# Selected configuration interaction with a rigorous bound on everything left out: one C–H σ bond and one C–S σ bond of thiirane with its C2–H7 bond stretched to 1.25 Å

Thiirane (C₂H₄S, SMILES C1CS1, with its heavy atoms numbered from the left), with its C2–H7 bond stretched from 1.08 to 1.25 Å. Bond lengths in Å: C2–S 1.80. We keep 4 electrons in 4 localized RHF/cc-pVDZ orbitals, and freeze the other 28. Filled in the mean field: 1 = σ(C2–S), 2 = σ(C2–H7). Empty: 3 = σ*(C2–S), 4 = σ*(C2–H7). The exchange integrals (pq|pq) listed below are rounded up, to keep the repulsion positive.

H = Σ h_pq E_pq + ½ Σ (pq|rs) (E_pq E_rs − δ_qr E_ps), where E_pq = a†_p↑ a_q↑ + a†_p↓ a_q↓. It is defined by these rounded integrals, in units of 5 millihartree, with h_pq = h_qp and (pq|rs) = (qp|rs) = (rs|pq). Any others are zero.
h11 = −380, h22 = −396, h33 = −256, h44 = −259, h12 = −22, h13 = −44, h14 = −8, h23 = −9, h24 = −32, h34 = −8
(11|11) = 113, (11|22) = 72, (11|33) = 99, (11|44) = 72, (22|22) = 129, (22|33) = 75, (22|44) = 120, (33|33) = 98, (33|44) = 77, (44|44) = 122
(12|12) = 3, (13|13) = 25, (14|14) = 3, (23|23) = 5, (24|24) = 32, (34|34) = 5
(11|12) = 4, (11|13) = 6, (11|14) = 1, (11|23) = 5, (11|24) = 16, (11|34) = 2, (22|12) = 3, (22|13) = 21, (22|14) = 4, (22|24) = 2, (22|34) = 1, (33|12) = 3, (33|13) = 10, (33|23) = 3, (33|24) = 19, (44|12) = 2, (44|13) = 22, (44|14) = 3
(12|13) = 2, (12|14) = 2, (12|23) = 3, (12|24) = 2, (12|34) = 3, (13|14) = 1, (13|24) = 9, (13|34) = −1, (14|23) = 2, (14|24) = −1, (14|34) = 3, (23|24) = 1, (23|34) = 4, (24|34) = −1

Proved bounds are rounded outwards, and the gaps between them come from the printed numbers. Means, estimates and other approximate numbers below are rounded one at a time, so a list of them can miss its exact total in the last digit, and one that shows as zero may just be small.

Let E be the lowest energy of 4 electrons with total spin 0. Diagonalizing H among a few configurations gives an upper bound, and second-order perturbation theory estimates what the others add. The aim is to turn that estimate into a lower bound, without using any matrix element between two of the others. Write n1 = E_11, T12 = E_12 + E_21 and so on.

## A cheap bound that depends only on the occupations

Let δn = n − (2, 2, 0, 0), and let X_pq be δn_p for p = q and T_pq for p < q. Let W = ½ Σ (pq|rs) X_pq X_rs, summed over p ≤ q and r ≤ s. Then H − W is a one-electron operator, which is h plus the mean field's Hartree potential, less its Hartree energy and the self-interaction ½ Σ (pr|rq) E_pq:
H − W = −1093 − 82 δn1 − 78.5 δn2 + 25.5 δn3 + 44 δn4 − 11 T12 − T13 − 0.5 T14 − T23 − 3 T34
Completing the square on each T in W leaves a screened repulsion between the δn alone. Rounded, with its diagonal lowered until an exact Cholesky factorization shows that W − W′ is a sum of squares, it is
W′ = 49 δn1² + 52.5 δn2² + 41 δn3² + 49 δn4² + 69 δn1 δn2 + 86 δn1 δn3 + 70 δn1 δn4 + 70 δn2 δn3 + 98 δn2 δn4 + 72 δn3 δn4
Squaring a_p ± a_q and its adjoint shows that ±T_pq is at most n_p + n_q, at most 4 − n_p − n_q, and so at most 2. Bound each T in H − W by the first of these if the mean field puts fewer than two electrons in p and q, by the second if it puts more, and otherwise by 2. Then H ≥ M, where
M = −1098 − 71 δn1 − 67.5 δn2 + 22.5 δn3 + 41 δn4 + W′

From here on, write the occupations in a row, and measure energies from that of the mean-field determinant 2200, which is −1028. M is −70 there, so it is a poor bound by itself. But it is positive for most occupations, and only one of the 19 ways to occupy the orbitals with this spin has M ≤ 0:
2200: −70

## Completing the square on the coupling

Let P project on some chosen occupations, with all their spin couplings, and Q on the rest. Take an energy L below the M of all the rest, and let D = Q (M − L) Q and C = Q H P. Then
H − L = (D + C)† D⁻¹ (D + C) + Q (H − M) Q + [P (H − L) P − C† D⁻¹ C].
The first two terms are nonnegative, so E ≥ L whenever the small matrix in brackets is. That matrix is second-order perturbation theory, with M in its denominators in place of the true energies. In each round below, the matrix in brackets was checked to be positive in exact arithmetic, and the upper bound, which is the lowest eigenvalue of PHP rounded up, was checked too. We stop if the two bounds differ by less than 1 millihartree plus 12% of the upper bound's size. Start with P as the occupations just listed.

## Round 1

P has one state. The upper bound is 0.00, and the highest L that works is −12.26. The lowest eigenvector x of the matrix in brackets has its main weights of about 1.00 on 2200.
For the main occupations outside P, the table shows the length v of the part of Hx that has them, the mean energy H̄ of that part, and how much it lowers the energy of x in perturbation theory and in the bound. The table has up to ten of them, those for which its last column is largest.

| occupations | v | H̄ | M | v²/(H̄ − L) | v²/(M − L) |
| --- | --- | --- | --- | --- | --- |
| 2110 | 1.41 | 123.0 | 43.5 | 0.01 | 0.04 |
| 2020 | 5.00 | 313.0 | 204 | 0.08 | 0.12 |
| 2011 | 1.41 | 262.0 | 164.5 | 0.01 | 0.01 |
| 2002 | 32.00 | 267.0 | 161 | 3.67 | 5.91 |
| 1210 | 1.41 | 139.0 | 27.5 | 0.01 | 0.05 |
| 1201 | 1.41 | 150.0 | 70 | 0.01 | 0.02 |
| 1111 | 16.37 | 296.6 | 140.5 | 0.87 | 1.75 |
| 1102 | 1.41 | 280.0 | 181 | 0.01 | 0.01 |
| 0220 | 25.00 | 241.0 | 133 | 2.47 | 4.30 |
| 0202 | 3.00 | 385.0 | 266 | 0.02 | 0.03 |

Summed over everything outside P, with unrounded values, the energy of x is lowered by about 7.16 in perturbation theory and by 12.26 in the bound.
In the table, the difference is largest for 2002, 1111 and 0220, so move those into P.

## Round 2

P has five states. The upper bound is −6.88, and the highest L that works is −7.26. The lowest eigenvector x of the matrix in brackets has its main weights of about 0.97 on 2200.

Summed over everything outside P, with unrounded values, the energy of x is lowered by about 0.24 in perturbation theory and by 0.37 in the bound.
The two bounds are now close, so stop here.

## Result

So −1035.26 ≤ E ≤ −1034.88 is proved for this Hamiltonian. The window is 0.38 wide (about 1.9 millihartree), against the 6.88 by which the upper bound lies below the mean-field determinant. Diagonalizing in floating point gives E ≈ −1035.14, which isn't part of the proof.

# The same method for one C–H σ bond and one C–S σ bond of thiirane with its C2–H7 bond stretched to 1.85 Å

Thiirane (C₂H₄S, SMILES C1CS1, with its heavy atoms numbered from the left), with its C2–H7 bond stretched from 1.08 to 1.85 Å. Bond lengths in Å: C2–S 1.80. We keep 4 electrons in 4 localized RHF/cc-pVDZ orbitals, and freeze the other 28. Filled in the mean field: 1 = σ(C2–S), 2 = σ(C2–H7). Empty: 3 = σ*(C2–S), 4 = σ*(C2–H7). The exchange integrals (pq|pq) listed below are rounded up, to keep the repulsion positive.

H = Σ h_pq E_pq + ½ Σ (pq|rs) (E_pq E_rs − δ_qr E_ps), where E_pq = a†_p↑ a_q↑ + a†_p↓ a_q↓. It is defined by these rounded integrals, in millihartree, with h_pq = h_qp and (pq|rs) = (qp|rs) = (rs|pq). Any others are zero.
h11 = −1845, h22 = −1554, h33 = −1194, h44 = −1311, h12 = −73, h13 = −180, h14 = −30, h23 = −31, h24 = −181, h34 = −35
(11|11) = 571, (11|22) = 315, (11|33) = 502, (11|44) = 342, (22|22) = 490, (22|33) = 318, (22|44) = 485, (33|33) = 492, (33|44) = 353, (44|44) = 517
(12|12) = 13, (13|13) = 125, (14|14) = 14, (23|23) = 15, (24|24) = 159, (34|34) = 20
(11|12) = 13, (11|13) = 34, (11|14) = −2, (11|23) = 25, (11|24) = 98, (11|34) = 5, (22|12) = 18, (22|13) = 78, (22|14) = 21, (22|23) = −4, (22|24) = −3, (22|34) = 3, (33|12) = 10, (33|13) = 50, (33|14) = −2, (33|23) = 16, (33|24) = 107, (33|34) = −3, (44|12) = 16, (44|13) = 93, (44|14) = 19, (44|23) = −4, (44|24) = 10, (44|34) = −2
(12|13) = 14, (12|14) = 11, (12|23) = 10, (12|24) = 11, (12|34) = 11, (13|14) = 10, (13|23) = −3, (13|24) = 47, (13|34) = −7, (14|23) = 9, (14|24) = 1, (14|34) = 13, (23|24) = 6, (23|34) = 14, (24|34) = −7

Let E be the lowest energy of 4 electrons with total spin 0.

## A cheap bound that depends only on the occupations

Let δn = n − (2, 2, 0, 0), and let X_pq be δn_p for p = q and T_pq for p < q. Let W = ½ Σ (pq|rs) X_pq X_rs, summed over p ≤ q and r ≤ s. Then H − W is a one-electron operator, which is h plus the mean field's Hartree potential, less its Hartree energy and the self-interaction ½ Σ (pr|rq) E_pq:
H − W = −4816 − 434.5 δn1 − 282.5 δn2 + 120 δn3 − 12 δn4 − 25.5 T12 − 9.5 T13 − 2.5 T14 + 1.5 T23 − 7 T24 − 24.5 T34
Completing the square on each T in W leaves a screened repulsion between the δn alone. Rounded, with its diagonal lowered until an exact Cholesky factorization shows that W − W′ is a sum of squares, it is
W′ = 218.5 δn1² + 198 δn2² + 190 δn3² + 209 δn4² + 349 δn1 δn2 + 386 δn1 δn3 + 359 δn1 δn4 + 334 δn2 δn3 + 393 δn2 δn4 + 350 δn3 δn4
Squaring a_p ± a_q and its adjoint shows that ±T_pq is at most n_p + n_q, at most 4 − n_p − n_q, and so at most 2. Bound each T in H − W by the first of these if the mean field puts fewer than two electrons in p and q, by the second if it puts more, and otherwise by 2. Then H ≥ M, where
M = −4857 − 409 δn1 − 257 δn2 + 95.5 δn3 − 36.5 δn4 + W′

From here on, write the occupations in a row, and measure energies from that of the mean-field determinant 2200, which is −4503. M is −354 there, so it is a poor bound by itself. But it is positive for most occupations, and only two of the 19 ways to occupy the orbitals with this spin have M ≤ 0:
2200: −354, 2101: −119.5

## Completing the square on the coupling

In each round below, the matrix in brackets was checked to be positive in exact arithmetic, and the upper bound, which is the lowest eigenvalue of PHP rounded up, was checked too. Start with P as the occupations just listed.

## Round 1

P has two states. The upper bound is 0.0, and the highest L that works is −126.9. The lowest eigenvector x of the matrix in brackets has its main weights of about 1.00 on 2200.

| occupations | v | H̄ | M | v²/(H̄ − L) | v²/(M − L) |
| --- | --- | --- | --- | --- | --- |
| 2020 | 15.5 | 1246 | 567 | 0.2 | 0.3 |
| 2011 | 8.3 | 801 | 306 | 0.1 | 0.2 |
| 2002 | 159.4 | 619 | 143 | 34.1 | 94.1 |
| 1210 | 2.0 | 711 | 173 | 0.0 | 0.0 |
| 1120 | 4.4 | 1036 | 588.5 | 0.0 | 0.0 |
| 1111 | 86.9 | 1152 | 413.5 | 5.9 | 14.0 |
| 0220 | 125.0 | 1231 | 745 | 11.5 | 17.9 |
| 0211 | 13.8 | 1185 | 656 | 0.1 | 0.2 |
| 0202 | 13.6 | 1402 | 665 | 0.1 | 0.2 |
| 0121 | 3.1 | 1693 | 991.5 | 0.0 | 0.0 |

Summed over everything outside P, with unrounded values, the energy of x is lowered by about 52.0 in perturbation theory and by 127.1 in the bound.
In the table, the difference is largest for 2002, so move that into P.

## Round 2

P has three states. The upper bound is −38.4, and the highest L that works is −68.7. The lowest eigenvector x of the matrix in brackets has its main weights of about 0.95 on 2200 and 0.05 on 2002.

| occupations | v | H̄ | M | v²/(H̄ − L) | v²/(M − L) |
| --- | --- | --- | --- | --- | --- |
| 2110 | 3.3 | 465 | 52.5 | 0.0 | 0.1 |
| 2020 | 10.4 | 1246 | 567 | 0.1 | 0.2 |
| 2011 | 19.7 | 801 | 306 | 0.4 | 1.0 |
| 1111 | 67.7 | 1127 | 413.5 | 3.8 | 9.5 |
| 1102 | 7.8 | 808 | 336.5 | 0.1 | 0.2 |
| 1012 | 7.6 | 1342 | 682 | 0.0 | 0.1 |
| 0220 | 121.9 | 1231 | 745 | 11.4 | 18.3 |
| 0211 | 13.7 | 1185 | 656 | 0.1 | 0.3 |
| 0202 | 10.6 | 1402 | 665 | 0.1 | 0.2 |
| 0022 | 27.5 | 1874 | 1266 | 0.4 | 0.6 |

Summed over everything outside P, with unrounded values, the energy of x is lowered by about 16.6 in perturbation theory and by 30.4 in the bound.
In the table, the difference is largest for 1111 and 0220, so move those into P.

## Round 3

P has six states. The upper bound is −53.1, and the highest L that works is −57.5. The lowest eigenvector x of the matrix in brackets has its main weights of about 0.93 on 2200 and 0.06 on 2002.

Summed over everything outside P, with unrounded values, the energy of x is lowered by about 2.4 in perturbation theory and by 4.4 in the bound.
The two bounds are now close, so stop here.

## Result

So −4560.5 ≤ E ≤ −4556.1 is proved for this Hamiltonian. The window is 4.4 millihartree wide, against the 53.1 by which the upper bound lies below the mean-field determinant. Diagonalizing in floating point gives E ≈ −4558.4, which isn't part of the proof.

# The same method for one C–H σ bond and one C–S σ bond of thiirane with its C2–H7 bond stretched to 2.75 Å

Thiirane (C₂H₄S, SMILES C1CS1, with its heavy atoms numbered from the left), with its C2–H7 bond stretched from 1.08 to 2.75 Å. Bond lengths in Å: C2–S 1.80. We keep 4 electrons in 4 localized RHF/cc-pVDZ orbitals, and freeze the other 28. Filled in the mean field: 1 = σ(C2–S), 2 = σ(C2–H7). Empty: 3 = σ*(C2–S), 4 = σ*(C2–H7). The exchange integrals (pq|pq) listed below are rounded up, to keep the repulsion positive.

H = Σ h_pq E_pq + ½ Σ (pq|rs) (E_pq E_rs − δ_qr E_ps), where E_pq = a†_p↑ a_q↑ + a†_p↓ a_q↓. It is defined by these rounded integrals, in units of 5 millihartree, with h_pq = h_qp and (pq|rs) = (qp|rs) = (rs|pq). Any others are zero.
h11 = −356, h22 = −247, h33 = −225, h44 = −244, h12 = −7, h13 = −29, h14 = −3, h23 = −6, h24 = −39, h34 = −6
(11|11) = 115, (11|22) = 54, (11|33) = 100, (11|44) = 66, (22|22) = 77, (22|33) = 54, (22|44) = 77, (33|33) = 98, (33|44) = 67, (44|44) = 86
(12|12) = 3, (13|13) = 26, (14|14) = 3, (23|23) = 3, (24|24) = 33, (34|34) = 4
(11|12) = 1, (11|13) = 7, (11|14) = −1, (11|23) = 6, (11|24) = 23, (11|34) = −1, (22|12) = 3, (22|13) = 12, (22|14) = 3, (22|23) = −2, (22|24) = −4, (22|34) = 1, (33|12) = 1, (33|13) = 10, (33|14) = −1, (33|23) = 4, (33|24) = 24, (33|34) = −2, (44|12) = 3, (44|13) = 16, (44|14) = 3, (44|23) = −1, (44|24) = 5, (44|34) = −1
(12|13) = 4, (12|14) = 2, (12|23) = 1, (12|24) = 3, (12|34) = 2, (13|14) = 2, (13|23) = −1, (13|24) = 9, (13|34) = −2, (14|23) = 1, (14|24) = 1, (14|34) = 2, (23|24) = 3, (23|34) = 2, (24|34) = −3

Let E be the lowest energy of 4 electrons with total spin 0.

## A cheap bound that depends only on the occupations

Let δn = n − (2, 2, 0, 0), and let X_pq be δn_p for p = q and T_pq for p < q. Let W = ½ Σ (pq|rs) X_pq X_rs, summed over p ≤ q and r ≤ s. Then H − W is a one-electron operator, which is h plus the mean field's Hartree potential, less its Hartree energy and the self-interaction ½ Σ (pr|rq) E_pq:
H − W = −869 − 91.5 δn1 − 43 δn2 + 17.5 δn3 − 21 δn4 − T12 − T13 − 0.5 T14 + 0.5 T23 − 3.5 T24 − 7 T34
Completing the square on each T in W leaves a screened repulsion between the δn alone. Rounded, with its diagonal lowered until an exact Cholesky factorization shows that W − W′ is a sum of squares, it is
W′ = 43 δn1² + 32.5 δn2² + 36 δn3² + 36.5 δn4² + 61 δn1 δn2 + 75 δn1 δn3 + 65 δn1 δn4 + 59 δn2 δn3 + 68 δn2 δn4 + 64 δn3 δn4
Squaring a_p ± a_q and its adjoint shows that ±T_pq is at most n_p + n_q, at most 4 − n_p − n_q, and so at most 2. Bound each T in H − W by the first of these if the mean field puts fewer than two electrons in p and q, by the second if it puts more, and otherwise by 2. Then H ≥ M, where
M = −880 − 90.5 δn1 − 42 δn2 + 10.5 δn3 − 28 δn4 + W′

From here on, write the occupations in a row, and measure energies from that of the mean-field determinant 2200, which is −804. M is −76 there, so it is a poor bound by itself. But it is positive for most occupations, and only four of the 19 ways to occupy the orbitals with this spin have M ≤ 0:
2200: −76, 2110: −14, 2101: −61, 2002: −44

## Completing the square on the coupling

In each round below, the matrix in brackets was checked to be positive in exact arithmetic, and the upper bound, which is the lowest eigenvalue of PHP rounded up, was checked too. Start with P as the occupations just listed.

## Round 1

P has four states. The upper bound is −14.39, and the highest L that works is −25.00. The lowest eigenvector x of the matrix in brackets has its main weights of about 0.79 on 2200, 0.02 on 2110 and 0.19 on 2002.

| occupations | v | H̄ | M | v²/(H̄ − L) | v²/(M − L) |
| --- | --- | --- | --- | --- | --- |
| 2020 | 2.36 | 203.0 | 67 | 0.02 | 0.06 |
| 2011 | 14.93 | 112.0 | 3 | 1.63 | 7.96 |
| 1210 | 2.31 | 142.0 | 29 | 0.03 | 0.10 |
| 1111 | 8.33 | 195.5 | 45 | 0.31 | 0.99 |
| 1021 | 2.19 | 225.0 | 108 | 0.02 | 0.04 |
| 1012 | 3.93 | 206.0 | 63 | 0.07 | 0.18 |
| 0220 | 22.22 | 245.0 | 142 | 1.83 | 2.96 |
| 0211 | 1.95 | 215.0 | 116 | 0.02 | 0.03 |
| 0112 | 2.15 | 238.0 | 133 | 0.02 | 0.03 |
| 0022 | 11.28 | 310.0 | 178 | 0.38 | 0.63 |

Summed over everything outside P, with unrounded values, the energy of x is lowered by about 4.36 in perturbation theory and by 13.03 in the bound.
In the table, the difference is largest for 2011, so move that into P.

## Round 2

P has five states. The upper bound is −15.18, and the highest L that works is −21.16. The lowest eigenvector x of the matrix in brackets has its main weights of about 0.85 on 2200 and 0.14 on 2002.

| occupations | v | H̄ | M | v²/(H̄ − L) | v²/(M − L) |
| --- | --- | --- | --- | --- | --- |
| 2020 | 2.72 | 203.0 | 67 | 0.03 | 0.08 |
| 1210 | 2.61 | 142.0 | 29 | 0.04 | 0.14 |
| 1120 | 1.81 | 185.0 | 90 | 0.02 | 0.03 |
| 1111 | 10.42 | 195.8 | 45 | 0.50 | 1.64 |
| 1012 | 2.99 | 206.0 | 63 | 0.04 | 0.11 |
| 0220 | 23.92 | 245.0 | 142 | 2.15 | 3.51 |
| 0211 | 2.11 | 215.0 | 116 | 0.02 | 0.03 |
| 0121 | 2.06 | 306.0 | 159 | 0.01 | 0.02 |
| 0112 | 2.13 | 238.0 | 133 | 0.02 | 0.03 |
| 0022 | 9.63 | 310.0 | 178 | 0.28 | 0.47 |

Summed over everything outside P, with unrounded values, the energy of x is lowered by about 3.13 in perturbation theory and by 6.11 in the bound.
In the table, the difference is largest for 1111 and 0220, so move those into P.

## Round 3

P has eight states. The upper bound is −17.68, and the highest L that works is −19.36. The lowest eigenvector x of the matrix in brackets has its main weights of about 0.81 on 2200 and 0.17 on 2002.

Summed over everything outside P, with unrounded values, the energy of x is lowered by about 0.92 in perturbation theory and by 1.79 in the bound.
The two bounds are now close, so stop here.

## Result

So −823.36 ≤ E ≤ −821.68 is proved for this Hamiltonian. The window is 1.68 wide (about 8.4 millihartree), against the 17.68 by which the upper bound lies below the mean-field determinant. Diagonalizing in floating point gives E ≈ −822.52, which isn't part of the proof.

# The same method for 6 electrons in 5 orbitals of 1,3,5-triazine with its C5–H9 bond stretched to 1.25 Å

1,3,5-triazine (C₃H₃N₃, SMILES c1ncncn1, with its heavy atoms numbered from the left), with its C5–H9 bond stretched from 1.08 to 1.25 Å. Bond lengths in Å: N4–C5, C5–N6, C1–N6 1.32. We keep 6 electrons in 5 localized RHF/6-31G orbitals, and freeze the other 36. Filled in the mean field: 1 = σ(C5–H9), 2 = sp(N6), 3 = π(C1–N6–C5). Empty: 4 = π*(N4–C5–N6), 5 = σ*(C5–H9). The exchange integrals (pq|pq) listed below are rounded up, to keep the repulsion positive.

H = Σ h_pq E_pq + ½ Σ (pq|rs) (E_pq E_rs − δ_qr E_ps), where E_pq = a†_p↑ a_q↑ + a†_p↓ a_q↓. It is defined by these rounded integrals, in millihartree, with h_pq = h_qp and (pq|rs) = (qp|rs) = (rs|pq). Any others are zero.
h11 = −2441, h22 = −2772, h33 = −2470, h44 = −1958, h55 = −1712, h12 = −56, h15 = −208, h25 = 44, h34 = −141
(11|11) = 652, (11|22) = 270, (11|33) = 289, (11|44) = 409, (11|55) = 613, (22|22) = 753, (22|33) = 480, (22|44) = 362, (22|55) = 267, (33|33) = 460, (33|44) = 379, (33|55) = 286, (44|44) = 480, (44|55) = 400, (55|55) = 624
(12|12) = 2, (13|13) = 8, (14|14) = 30, (15|15) = 163, (23|23) = 38, (24|24) = 19, (25|25) = 7, (34|34) = 81, (35|35) = 5, (45|45) = 21
(11|12) = −10, (11|15) = 22, (11|25) = 18, (11|34) = −72, (22|12) = 8, (22|15) = 39, (22|25) = −43, (22|34) = 115, (33|12) = 7, (33|15) = 57, (33|25) = −15, (33|34) = 64, (44|12) = 4, (44|15) = 103, (44|34) = −37, (55|12) = −10, (55|15) = −7, (55|25) = 21, (55|34) = −67
(12|15) = 9, (12|25) = −1, (12|34) = 2, (13|14) = −14, (13|23) = 1, (13|24) = 1, (13|35) = 5, (13|45) = −11, (14|23) = −3, (14|24) = −4, (14|35) = −10, (14|45) = 23, (15|25) = −7, (15|34) = −28, (23|24) = 25, (23|35) = −2, (23|45) = −3, (24|35) = −1, (24|45) = −4, (25|34) = −13, (35|45) = −9

Let E be the lowest energy of 6 electrons with total spin 0.

## A cheap bound that depends only on the occupations

Let δn = n − (2, 2, 2, 0, 0), and let X_pq be δn_p for p = q and T_pq for p < q. Let W = ½ Σ (pq|rs) X_pq X_rs, summed over p ≤ q and r ≤ s. Then H − W is a one-electron operator, which is h plus the mean field's Hartree potential, less its Hartree energy and the self-interaction ½ Σ (pr|rq) E_pq:
H − W = −9746 − 446.5 δn1 − 175.5 δn2 − 308 δn3 + 26.5 δn4 + 210 δn5 − 40 T12 + 7 T15 − 26.5 T25 + 58.5 T34
Completing the square on each T in W leaves a screened repulsion between the δn alone. Rounded, with its diagonal lowered until an exact Cholesky factorization shows that W − W′ is a sum of squares, it is
W′ = 264 δn1² + 231 δn2² + 183.5 δn3² + 204 δn4² + 257 δn5² + 405 δn1 δn2 + 348 δn1 δn3 + 372 δn1 δn4 + 501 δn1 δn5 + 354 δn2 δn3 + 372 δn2 δn4 + 416 δn2 δn5 + 362 δn3 δn4 + 354 δn3 δn5 + 382 δn4 δn5
Squaring a_p ± a_q and its adjoint shows that ±T_pq is at most n_p + n_q, at most 4 − n_p − n_q, and so at most 2. Bound each T in H − W by the first of these if the mean field puts fewer than two electrons in p and q, by the second if it puts more, and otherwise by 2. Then H ≥ M, where
M = −9930 − 406.5 δn1 − 135.5 δn2 − 308 δn3 + 26.5 δn4 + 210 δn5 + W′

From here on, write the occupations in a row, and measure energies from that of the mean-field determinant 22200, which is −9441. M is −489 there, so it is a poor bound by itself. But it is positive for most occupations, and only four of the 45 ways to occupy the orbitals with this spin have M ≤ 0:
22200: −489, 22110: −129, 21210: −264, 21201: −71.5

## Completing the square on the coupling

In each round below, the matrix in brackets was checked to be positive in exact arithmetic, and the upper bound, which is the lowest eigenvalue of PHP rounded up, was checked too. Start with P as the occupations just listed.

## Round 1

P has four states. The upper bound is 0.0, and the highest L that works is −63.1. The lowest eigenvector x of the matrix in brackets has its main weights of about 0.99 on 22200.

| occupations | v | H̄ | M | v²/(H̄ − L) | v²/(M − L) |
| --- | --- | --- | --- | --- | --- |
| 22020 | 93.9 | 1046 | 282 | 7.9 | 25.5 |
| 21111 | 33.1 | 1483 | 298.5 | 0.7 | 3.0 |
| 20220 | 22.0 | 1365 | 87 | 0.3 | 3.2 |
| 20202 | 9.3 | 2331 | 490 | 0.0 | 0.2 |
| 12201 | 8.0 | 839 | 147.5 | 0.1 | 0.3 |
| 12111 | 54.4 | 1293 | 511.5 | 2.2 | 5.2 |
| 11202 | 11.0 | 1436 | 567 | 0.1 | 0.2 |
| 02220 | 28.1 | 1342 | 761 | 0.6 | 1.0 |
| 02202 | 161.9 | 1402 | 824 | 17.9 | 29.5 |
| 02112 | 14.9 | 1909 | 1192 | 0.1 | 0.2 |

Summed over everything outside P, with unrounded values, the energy of x is lowered by about 30.0 in perturbation theory and by 68.5 in the bound.
In the table, the difference is largest for 22020 and 02202, so move those into P.

## Round 2

P has six states. The upper bound is −24.8, and the highest L that works is −35.4. The lowest eigenvector x of the matrix in brackets has its main weights of about 0.98 on 22200.

| occupations | v | H̄ | M | v²/(H̄ − L) | v²/(M − L) |
| --- | --- | --- | --- | --- | --- |
| 21111 | 31.6 | 1484 | 298.5 | 0.7 | 3.0 |
| 20220 | 17.3 | 1365 | 87 | 0.2 | 2.4 |
| 20202 | 9.5 | 2331 | 490 | 0.0 | 0.2 |
| 12201 | 10.2 | 839 | 147.5 | 0.1 | 0.6 |
| 12111 | 44.9 | 1248 | 511.5 | 1.6 | 3.7 |
| 11220 | 5.1 | 923 | 334 | 0.0 | 0.1 |
| 11202 | 18.8 | 1436 | 567 | 0.2 | 0.6 |
| 02220 | 26.0 | 1342 | 761 | 0.5 | 0.8 |
| 02112 | 6.9 | 1909 | 1192 | 0.0 | 0.0 |
| 02022 | 21.0 | 2436 | 1611 | 0.2 | 0.3 |

Summed over everything outside P, with unrounded values, the energy of x is lowered by about 3.6 in perturbation theory and by 11.7 in the bound.
In the table, the difference is largest for 21111, 20220 and 12111, so move those into P.

## Round 3

P has eleven states. The upper bound is −26.9, and the highest L that works is −29.7. The lowest eigenvector x of the matrix in brackets has its main weights of about 0.98 on 22200.

Summed over everything outside P, with unrounded values, the energy of x is lowered by about 1.3 in perturbation theory and by 2.8 in the bound.
The two bounds are now close, so stop here.

## Result

So −9470.7 ≤ E ≤ −9467.9 is proved for this Hamiltonian. The window is 2.8 millihartree wide, against the 26.9 by which the upper bound lies below the mean-field determinant. Diagonalizing in floating point gives E ≈ −9469.2, which isn't part of the proof.